Two bosons and an impurity in a one-dimensional trap

Two identical bosons A of mass 3 and an atom B of mass 2 move on a continuous line, each in a harmonic trap with ħ = ω = 1. Pairs repel by gδ(x − x′), with g(AA) = 1 and g(AB) = 0.5. E is the second level of odd parity of the internal motion, without the centre of mass's ½.

Bounds are rounded outwards (lower ones down, upper ones up). Gaps come from the printed numbers.

In mass-scaled coordinates this is a plane oscillator, where a pair of reduced mass μ makes a δ line of strength γ = g√μ: 1√(3/2) = 1.2247 for AA and 0.5√(6/5) = 0.54772 for AB. Each ordering fills a wedge of angle φ, with cos²φ = (3/2) × (6/5)/3² = 1/5 (63.435°) for AAB and cos²φ = (6/5) × (6/5)/2² = 9/25 (53.130°) for ABA. Free levels are 2, 4, 4, 6, 6, 6, 8, 8, …, and hard cores on all three pairs give 3 + 180°/63.435° in AAB, so 4 ≤ E ≤ 5.838.

In the free states with (3, 0) and (1, 2) quanta along and across AA, √π V = 1.2247 × [[1, 0], [0, 1/2]] + 2 × 0.54772 × [[1/5, −0.1386], [−0.1386, 29/50]] ≈ [[1.444, −0.152], [−0.152, 1.248]], with eigenvalues 1.165 and 1.527, so first order estimates 4 + 1.165/√π = 4.657.

Weinstein weakens each line by letting it act on only n Hermite modes. With G their free resolvent, each negative eigenvalue of 1/γ + G(ε) is a level lifted above ε. Take ε = 4.08 and the mode x exp(−x²/2), which leaves 2.58 for the motion across. On one line G = Γ(−1.04)/2Γ(−0.54) = −3.4546. Between lines whose directions differ by θ, √π G = Σⱼ C(2j, j) 4⁻ʲ cos²ʲ⁻¹θ (cos²θ − 2j sin²θ)/(2j + 2 − ε):
AA and AB, θ = 63.435°: √(1/5) × [−1/2.08 + (7/10)/0.08 − (9/40)/1.92 − (23/400)/3.92 − (217/16000)/5.92 + …], so the whole series gives G = 2.0525
AB and the other AB, θ = 180° − 53.130°: −√(9/25) × [−1/2.08 + (23/50)/0.08 − (297/1000)/1.92 − 0.141/3.92 − 0.0607/5.92 + …], so G = −1.7141.
On AA and the normalized sum of the AB modes (whose coupling to AA gains √2), 1/γ + G = [[0.8165 − 3.4546, 2.9027], [2.9027, 1.8257 − 3.4546 − 1.7141]], with eigenvalues −5.91 and −0.067. Of three free levels under 4.08, one can stay, so E ≥ 4.08. At 4.13, [[−1.271, 1.705], [1.705, −1.230]] lifts one of three, too few.

Rayleigh–Ritz with polynomials in each wedge's polar coordinates gives upper bounds. Gaps are relative to the shift from 4, about 0.517.
n | trial functions | lower | upper | gap | time
1 | hard cores | 4.08 | 5.84 | 340% | 60 ms
2 | 12 | 4.51 | 4.89 | 74% | 80 ms
4 | 40 | 4.51652 | 4.51676 | 0.046% | 90 ms
8 | 84 | 4.516700 | 4.516726 | 0.0050% | 0.12 s
16 | 180 | 4.5167216 | 4.5167255 | 0.00075% | 0.21 s
32 | 288 | 4.51672479 | 4.51672542 | 0.00012% | 0.51 s
So 4.51672479 ≤ E ≤ 4.51672542. Eight modes give 4.078 without AA (whose trial ⟨V⟩ is 0.282) and 4.302 without AB (whose trial ⟨V⟩ is 0.109).

The same methods enclose the other low levels of this symmetry.
level | free | bounds (lower at n = 8) | all cores hard
lowest | 2 | [2.589636, 2.589646] | 1 + 180°/63.435° ≈ 3.838 in AAB
third | 4 | [4.674275, 4.674276] | 1 + 360°/63.435° ≈ 6.675 in AAB
fourth | 6 | [6.410301, 6.410312] | 1 + 360°/53.130° ≈ 7.776 in ABA
fifth | 6 | [6.480915, 6.480956] | 5 + 180°/63.435° ≈ 7.838 in AAB
sixth | 6 | [6.634624, 6.634627] | 3 + 360°/63.435° ≈ 8.675 in AAB

Scaling all couplings:
g(AA), g(AB) | lower at n = 16 | upper
0.1, 0.05 | 4.0642845 | 4.0642846
0.5, 0.25 | 4.2922145 | 4.2922153
2, 1 | 4.823998 | 4.824014
10, 5 | 5.507083 | 5.507137